Testing seven moments of three qubits

X, Y, Z are Pauli matrices. Does any state have these means?
  (a) ⟨X₁⟩ = 0.9, ⟨Z₂⟩ = 0.3, ⟨X₁Z₂⟩ = 0.5, ⟨Y₁Y₂⟩ = −0.5, ⟨Z₁X₂⟩ = −0.1, ⟨Y₁X₂Y₃⟩ = −0.2, ⟨Z₁Y₂Y₃⟩ = −0.1
  (b) ⟨X₁⟩ = 0.7, ⟨Z₂⟩ = −0.2, ⟨X₁Z₂⟩ = −0.6, ⟨Y₁Y₂⟩ = −0.2, ⟨Z₁X₂⟩ = −0.4, ⟨Y₁X₂Y₃⟩ = 0.4, ⟨Z₁Y₂Y₃⟩ = −0.1
  (c) ⟨X₁⟩ = 0, ⟨Z₂⟩ = −0.8, ⟨X₁Z₂⟩ = 0.2, ⟨Y₁Y₂⟩ = 0.4, ⟨Z₁X₂⟩ = 0.4, ⟨Y₁X₂Y₃⟩ = −0.2, ⟨Z₁Y₂Y₃⟩ = 0.2
  (d) ⟨X₁⟩ = 0.1, ⟨Z₂⟩ = 0.8, ⟨X₁Z₂⟩ = 0.1, ⟨Y₁Y₂⟩ = 0.5, ⟨Z₁X₂⟩ = 0.1, ⟨Y₁X₂Y₃⟩ = −0.3, ⟨Z₁Y₂Y₃⟩ = −0.1

(a) For A = x₁ + x₂·Z₁X₂ + x₃·iZ₁Y₂ + x₄·Y₁Y₂ + x₅·iX₁Y₃ with real x, every state has ⟨A†A⟩ = xᵀMx ≥ 0. Here Mᵢⱼ is the real part of ⟨Oᵢ†Oⱼ⟩, for the operators O in A:
  M₁₁ = 1; M₁₂ = ⟨Z₁X₂⟩; M₁₃ = 0; M₁₄ = ⟨Y₁Y₂⟩; M₁₅ = 0
  M₂₂ = 1; M₂₃ = −⟨Z₂⟩; M₂₄ = ⟨X₁Z₂⟩; M₂₅ = −⟨Y₁X₂Y₃⟩
  M₃₃ = 1; M₃₄ = −⟨X₁⟩; M₃₅ = 0
  M₄₄ = 1; M₄₅ = ⟨Z₁Y₂Y₃⟩
  M₅₅ = 1
With the given numbers, M = [[1, −0.1, 0, −0.5, 0], [−0.1, 1, −0.3, 0.5, 0.2], [0, −0.3, 1, −0.9, 0], [−0.5, 0.5, −0.9, 1, −0.1], [0, 0.2, 0, −0.1, 1]]. No principal 2 × 2 minor is negative. Completing squares,
  10xᵀMx = (1/10)(10x₁ − x₂ − 5x₄)² + (1/10)(−3x₂ + 10x₃ − 9x₄)² + (1/10)(2x₂ − x₄ + 10x₅)² + (1/215)(43x₂ + 10x₄)² − (501/430)x₄².

The squared forms are independent, so a negative coefficient makes xᵀMx negative for some x, and no state has these means. For example, A = 1 + 2iZ₁Y₂ + 2Y₁Y₂ demands 9 + 4⟨Y₁Y₂⟩ − 8⟨X₁⟩ ≥ 0, but 9 + 4·(−0.5) − 8·0.9 = −0.2.

(b) With the given numbers, M = [[1, −0.4, 0, −0.2, 0], [−0.4, 1, 0.2, −0.6, −0.4], [0, 0.2, 1, −0.7, 0], [−0.2, −0.6, −0.7, 1, −0.1], [0, −0.4, 0, −0.1, 1]]. Completing squares,
  10xᵀMx = (2/5)(5x₁ − 2x₂ − x₄)² + (1/10)(2x₂ + 10x₃ − 7x₄)² + (1/10)(−4x₂ − x₄ + 10x₅)² + (1/115)(−29x₂ + 23x₄)² − (21/23)x₂².

No state has these means: A = 1 + 2Z₁X₂ + iZ₁Y₂ + 2Y₁Y₂ + iX₁Y₃ demands 11 + 4⟨Z₁X₂⟩ + 4⟨Y₁Y₂⟩ − 4⟨Z₂⟩ + 8⟨X₁Z₂⟩ − 4⟨Y₁X₂Y₃⟩ − 4⟨X₁⟩ + 4⟨Z₁Y₂Y₃⟩ ≥ 0, but 11 + 4·(−0.4) + 4·(−0.2) − 4·(−0.2) + 8·(−0.6) − 4·0.4 − 4·0.7 + 4·(−0.1) = −0.2.

(c) With the given numbers, M = [[1, 0.4, 0, 0.4, 0], [0.4, 1, 0.8, 0.2, 0.2], [0, 0.8, 1, 0, 0], [0.4, 0.2, 0, 1, 0.2], [0, 0.2, 0, 0.2, 1]]. Completing squares,
  5xᵀMx = (1/5)(4x₂ + 5x₃)² + (1/5)(5x₁ + 2x₂ + 2x₄)² + (1/25)(5x₂ + x₄ + 5x₅)² + (4/25)(x₄ + 5x₅)² + 4x₄².

No square has a negative coefficient, which proves nothing by itself. But the means are those of |↑↑↑⟩ + 4|↑↓↑⟩ − |↑↓↓⟩ + |↓↑↑⟩ + |↓↓↓⟩ (with Z = 1 on ↑), of squared norm 20.

(d) With the given numbers, M = [[1, 0.1, 0, 0.5, 0], [0.1, 1, −0.8, 0.1, 0.3], [0, −0.8, 1, −0.1, 0], [0.5, 0.1, −0.1, 1, −0.1], [0, 0.3, 0, −0.1, 1]]. Completing squares,
  10xᵀMx = (1/10)(10x₁ + x₂ + 5x₄)² + (1/10)(−8x₂ + 10x₃ − x₄)² + (1/10)(3x₂ − x₄ + 10x₅)² + (13/5)x₂² + (73/10)x₄².

The means pass, and are those of |↑↑↑⟩ + |↑↓↑⟩ + |↑↓↓⟩ + |↓↑↑⟩ + 4|↓↑↓⟩, of squared norm 20.